Casimir bounds for spins 1/2 on a ring of 9 with third-neighbour bonds

All 9 sites have spin s = 1/2. H = Σ J Sᵢ·Sⱼ over 18 bonds:
J = 4 on 1–2, 1–9, 2–3, 3–4, 4–5, 5–6, 6–7, 7–8, 8–9
J = 1 on 1–4, 1–7, 2–5, 2–8, 3–6, 3–9, 4–7, 5–8, 6–9
Bound E₀, the lowest of its 512 energies, by splitting H into solvable pieces.

Bounds are rounded outwards (lower ones down, upper ones up). Gaps, the slack and its shares come from the printed numbers.

If H is a sum of pieces, E₀ is at least the sum of their lowest eigenvalues. S(A) sums the spins on the sites A, so S(A)² = Σ s(s+1) + 2Σ Sᵢ·Sⱼ. Two such spins of sizes a and b, coupled to c (written a ⊗ b → c), have S(A)·S(B) = [c(c+1) − a(a+1) − b(b+1)]/2. Images are under the 18 symmetries generated by (2 9)(3 8)(4 7)(5 6) and (1 2 3 4 5 6 7 8 9).

Minimizing each bond, E₀ ≥ −9×4×(1/2)×(1/2 + 1) − 9×(1/2)×(1/2 + 1) = −33.75. That would need S₁·S(2,4,7,9) = −4×0.75 = −3, below its minimum −1.5.

A star is a site with some of its neighbours. A linear program shares the couplings among stars:
  0.5 S₁·S(2,4,7,9) ≥ −0.5×(1/2)×(2 + 1) = −0.75 [9 images]
  1.5 S₁·S(2,9) ≥ −1.5×(1/2)×(1 + 1) = −1.5 [9 images]
Pairs in several pieces get their full J: 2×1.5 + 2×0.5 = 4 on 1–2; 2×0.5 = 1 on 1–4 (and pairs equivalent by symmetry). So E₀ ≥ −9×0.75 − 9×1.5 = −20.25. Triangles such as S(1,4,7)² gain nothing. Bicliques such as S(1,3)·S(2,4,9) gain nothing.

S(A)², S(B)² and S(A)·S(B) commute, so mixed pieces are solvable too, bonded or not:
  (56/51) S(1…9)² ≥ (56/51)×(1/2)×(3/2) = 14/17
  −(13/51) S(1,2,3)·S(5,6,7,8) + (13/102) S(1,2,3)² + (13/204) S(5,6,7,8)² is least at 3/2 ⊗ 2 → 7/2: −(13/51)×3 + (13/102)×(15/4) + (13/204)×6 = 13/136 [9 images]
  −(31/102) S₁·S(3,4,5,6) + (31/408) S(3,4,5,6)² is least at 1/2 ⊗ 1 → 3/2: −(31/102)×(1/2) + (31/408)×2 = 0 [18 images]
  −(56/51) S₁·S(3,8) + (14/51) S(3,8)² is least at 1/2 ⊗ 1 → 3/2: −(56/51)×(1/2) + (14/51)×2 = 0 [9 images]
Pairs in several pieces get their full J: 112/51 + 2×13/51 + 6×31/204 + 3×13/102 = 4 on 1–2; 112/51 + 13/51 + 4×31/204 + 2×13/102 − 2×13/51 − 2×31/102 − 2×56/51 = 0 on 1–3; 112/51 + 2×31/204 + 13/102 − 4×13/51 − 2×31/102 = 1 on 1–4; 112/51 + 28/51 − 6×13/51 − 4×31/102 = 0 on 1–5 (and pairs equivalent by symmetry). Subtract the squares' s(s+1) terms, (885/34)×(3/4) = 2655/136. So E₀ ≥ 14/17 + 9×13/136 − 2655/136 = −1213/68.

Any state's mean energy bounds E₀ from above. A collinear state with 2, 4, 6, 8 down frustrates 1–7, 1–9, 2–8, 3–9 and gives −8×1 − 6×0.25 + 3×0.25 + 1 = −7.75. In a coupled state Sᵢ acts as gᵢS(A) (projection theorem), with g = 1 at first. Joining A to B adds the energy K times the product S(A)·S(B), where K = Σ J gᵢgⱼ over the bonds between them:
  Align S(2,9) to 1: g = 1/2.
  Align S(6,8) to 1: g = 1/2.
  S(6,8) with S₇, 1 ⊗ 1/2 → 1/2: product (0.75 − 2 − 0.75)/2 = −1, K = 2×4×(1/2) = 4, energy −4; g scales by (2 − 1)/0.75 = 4/3 and −1/3.
  S₄ with S(6,7,8), 1/2 ⊗ 1/2 → 1: product (2 − 0.75 − 0.75)/2 = 0.25, K = 1×(−1/3) = −1/3, energy −1/12; g scales by 1/2 and 1/2.
  S₁ with S(2,9), 1/2 ⊗ 1 → 1/2: product (0.75 − 0.75 − 2)/2 = −1, K = 2×4×(1/2) = 4, energy −4; g scales by (0.75 − 1)/0.75 = −1/3 and 4/3.
  S(4,6,7,8) with S₅, 1 ⊗ 1/2 → 1/2: product (0.75 − 2 − 0.75)/2 = −1, K = 4×(1/2) + 4×(1/3) + 1×(1/3) = 11/3, energy −11/3; g scales by (2 − 1)/0.75 = 4/3 and −1/3.
  S(1,2,9) with S(4…8), 1/2 ⊗ 1/2 → 1: product (2 − 0.75 − 0.75)/2 = 0.25, K = 2×1×(−1/3)×(2/3) + 1×(−1/3)×(−2/9) + 2×1×(4/9)×(2/3) + 4×(4/9)×(2/3) = 38/27, energy 19/54; g scales by 1/2 and 1/2.
  S(1,2,4…9) with S₃, 1 ⊗ 1/2 → 1/2: product (0.75 − 2 − 0.75)/2 = −1, K = 2×4×(1/3) + 1×(2/9) + 1×(1/3) = 29/9, energy −29/9.
So E₀ ≤ −2×4 − 1/12 − 11/3 + 19/54 − 29/9 = −1579/108, with S = 1/2.

method | certified E₀ | relative gap to −16.154
18 bonds | ≥ −33.750 | 109%
+ 99 stars | ≥ −20.250 | 25%
+ 3 triangles | ≥ −20.250 | 25%
+ 27 bicliques | ≥ −20.250 | 25%
37 pieces as above | ≥ −17.839 | 10%
SDP, ⟨O†O⟩ ≥ 0 for O linear in the spins (4 moments, <0.1 s) | ≥ −28.747 | 78%
SDP, O quadratic (34 moments, <0.1 s) | ≥ −17.027 | 5.4%
collinear | ≤ −7.750 | 52%
coupled | ≤ −14.620 | 9.5%
diagonalization (blocks ≤ 48, <0.1 s) | −16.155 to −16.154 | 0

Uncertified ⟨Sᵢ·Sⱼ⟩, averaged over images, in one of the degenerate ground states (coupled state in brackets): −0.418 (−0.381) on 1–2, −0.123 (−0.102) on 1–4. The last split's slack, −16.154 + 17.839 = 1.685, divides among its pieces by how far their means in that state (from unrounded correlations) exceed their minima:
piece | mean | minimum | share with images
−(31/102) S₁·S(3,4,5,6) + (31/408) S(3,4,5,6)² | 0.035 | 0 | 37%
−(13/51) S(1,2,3)·S(5,6,7,8) + (13/102) S(1,2,3)² + (13/204) S(5,6,7,8)² | 0.162 | 13/136 | 35%
−(56/51) S₁·S(3,8) + (14/51) S(3,8)² | 0.0506 | 0 | 27%
(56/51) S(1…9)² | 14/17 | 14/17 | 0%
Rounding makes the shares total 99%.

Diagonalization finds S = 1/2 for the ground state. It puts other total spins, led by 3/2, above −12.109, so at least 4.045 higher.